Critical couplings of the finite-range well r(1 − r)² in four dimensions, from Birman–Schwinger traces

In the continuum in four dimensions, H = −∇² − g v(r) (ħ = 1, mass ½), with v(r) = r(1 − r)² for r < 1 and v = 0 beyond. Bound states with ℓ = 0 appear at couplings g₁ < g₂ < …. Bound the first two from the sums Tₙ = Σⱼ gⱼ⁻ⁿ, then repeat for ℓ = 1 and for ℓ = 2.

Bounds are rounded outwards (lower ones down, upper ones up). Percentages come from the printed numbers.

At zero energy the radial function is f, with f″ + 3f′/r = −g v f and f(0) = 1. It joins 1/r² at r = 1 when the Jost function D(g) = f(1) + f′(1)/2 vanishes. In f = Σ(−g)ⁿfₙ, with f₀ = 1, the step from v fₙ to fₙ₊₁ turns r^p into r^(p+2)/((p + 2)(p + 4)). With D = Σ(−g)ⁿdₙ, so that dₙ₊₁ = ∫₀¹ r v fₙ dr/2:

v f₀ = r − 2r² + r³
f₁ = r³/15 − r⁴/12 + r⁵/35
d₁ = 1/6 − 1/4 + 1/10 = 1/60 ≈ 0.01666667
v f₁ = r⁴/15 − 13r⁵/60 + 11r⁶/42 − 59r⁷/420 + r⁸/35
f₂ = r⁶/720 − 13r⁷/3780 + 11r⁸/3360 − 59r⁹/41580 + r¹⁰/4200
d₂ = 1/180 − 13/840 + 11/672 − 59/7560 + 1/700 = 11/151200 ≈ 0.00007275132
d₃ = 1297/9081072000, d₄ ≈ 1.584374×10⁻¹⁰, d₅ ≈ 1.127191×10⁻¹³, d₆ ≈ 5.574845×10⁻¹⁷

Decimals are shown rounded, and later steps use unrounded values. D is the determinant Π(1 − g/gⱼ) of a positive kernel, so T₁ = d₁, T₂ = d₁T₁ − 2d₂, and so on by Newton's identities:

T₂ = 1/3600 − 11/75600 = 1/7560 ≈ 0.0001322751
T₃ = 1/453600 − 11/9072000 + 1297/3027024000 = 43/30270240 ≈ 1.420537×10⁻⁶
T₄ ≈ 2.367562×10⁻⁸ − 9.623191×10⁻⁹ + 2.380409×10⁻⁹ − 6.337496×10⁻¹⁰ ≈ 1.579909×10⁻⁸
T₅ ≈ 1.767873×10⁻¹⁰, T₆ ≈ 1.980525×10⁻¹²

Positivity means Tₙ^(−1/n) < g₁ < Tₙ₋₁/Tₙ. By Bonferroni's inequalities, the first zero of D cut off at order n is a lower bound for odd n and an upper one for even n. A validated node count gives 89.236417 < g₁ < 89.236418, and brackets give each printed bound's relative error, from the middle of that interval.

n | Tₙ^(−1/n) | Tₙ₋₁/Tₙ | zero at order n
1 | 60.0 (33%) | none | 60.0 (33%)
2 | 86.9 (2.6%) | 126.0 (41%) | none
3 | 88.95 (0.32%) | 93.2 (4.4%) | 87.9 (1.5%)
4 | 89.195 (0.046%) | 89.92 (0.77%) | 89.329 (0.10%)
5 | 89.2297 (0.0075%) | 89.37 (0.15%) | 89.2323 (0.0046%)
6 | 89.2352 (0.0014%) | 89.263 (0.030%) | 89.23656 (0.00016%)

Four traces also define a 2×2 Ritz problem, (T₁ − gT₂)(T₃ − gT₄) = (T₂ − gT₃)², or g² − 1048.897g + 85936.75 = 0. Its roots G₁ ≈ 89.581 and G₂ ≈ 959.32 give g₁ ≤ 89.59, 1.9 times closer than T₃/T₄, and g₂ ≤ 960. Taking G₂⁻⁴ ≈ 1.18×10⁻¹² out of T₄ raises that trace's bound from 89.1953 to g₁ ≥ 89.1969, which removes 3.9% of its error. Taking G₁⁻² ≈ 0.00012461 out of T₂ gives g₂ ≥ 361, which is 17% below the node count's g₂ ≈ 433.95.

For ℓ = 1, the divisor is (p + 2)(p + 6) and D = f(1) + f′(1)/4:
v f₀ = r − 2r² + r³
f₁ = r³/21 − r⁴/16 + r⁵/45
d₁ = 1/12 − 1/8 + 1/20 = 1/120 ≈ 0.008333333
v f₁ = r⁴/21 − 53r⁵/336 + 491r⁶/2520 − 77r⁷/720 + r⁸/45
f₂ = r⁶/1260 − 53r⁷/25872 + 491r⁸/241920 − 77r⁹/84240 + r¹⁰/6300
d₂ = 1/504 − 53/9408 + 491/80640 − 77/25920 + 1/1800 = 617/25401600 ≈ 0.00002428981
d₃ ≈ 3.605313×10⁻⁸, d₄ ≈ 3.236730×10⁻¹¹
T₂ = 1/14400 − 617/12700800 = 53/2540160 ≈ 0.00002086483
T₃ = 53/304819200 − 617/3048192000 + 2247281/20777492736000 ≈ 7.961788×10⁻⁸
T₄ ≈ 6.634824×10⁻¹⁰ − 5.068027×10⁻¹⁰ + 3.004428×10⁻¹⁰ − 1.294692×10⁻¹⁰ ≈ 3.276533×10⁻¹⁰
Then g² − 2149.546g + 458648.0 = 0, so 235.05 ≤ g₁ ≤ 240.3 and, from T₂, 531 ≤ g₂ ≤ 1910.

For ℓ = 2, the divisor is (p + 2)(p + 8) and D = f(1) + f′(1)/6:
v f₀ = r − 2r² + r³
f₁ = r³/27 − r⁴/20 + r⁵/55
d₁ = 1/18 − 1/12 + 1/30 = 1/180 ≈ 0.005555556
v f₁ = r⁴/27 − 67r⁵/540 + 461r⁶/2970 − 19r⁷/220 + r⁸/55
f₂ = r⁶/1944 − 67r⁷/49140 + 461r⁸/332640 − 19r⁹/29700 + r¹⁰/8800
d₂ = 1/972 − 67/22680 + 461/142560 − 19/11880 + 1/3300 = 181/14968800 ≈ 0.00001209182
d₃ ≈ 1.433786×10⁻⁸, d₄ ≈ 1.074478×10⁻¹¹
T₂ = 1/32400 − 181/7484400 = 1/149688 ≈ 6.680562×10⁻⁶
T₃ = 1/26943840 − 181/2694384000 + 16573/385296912000 = 499/38529691200 ≈ 1.295105×10⁻⁸
T₄ ≈ 7.1950284×10⁻¹¹ − 8.0780140×10⁻¹¹ + 7.9654780×10⁻¹¹ − 4.2979118×10⁻¹¹ ≈ 2.784581×10⁻¹¹
Then g² − 3726.439g + 1493250 = 0, so 435.3 ≤ g₁ ≤ 457 and, from T₃, 741 ≤ g₂ ≤ 3270.

In these two cases node counts give g₁ ≈ 235.86 and 439.49, and g₂ ≈ 696.67 and 1015.3, so g₂/g₁ goes from 4.86 to 2.95 and 2.31. Bargmann's 1/T₁ now falls short of g₁ by 49% and 59%, and T₂^(−1/2) by 7.2% and 12%. These intervals don't order the second ℓ = 0 level and the first ℓ = 2 level, which the node count puts at g ≈ 433.95 and 439.49.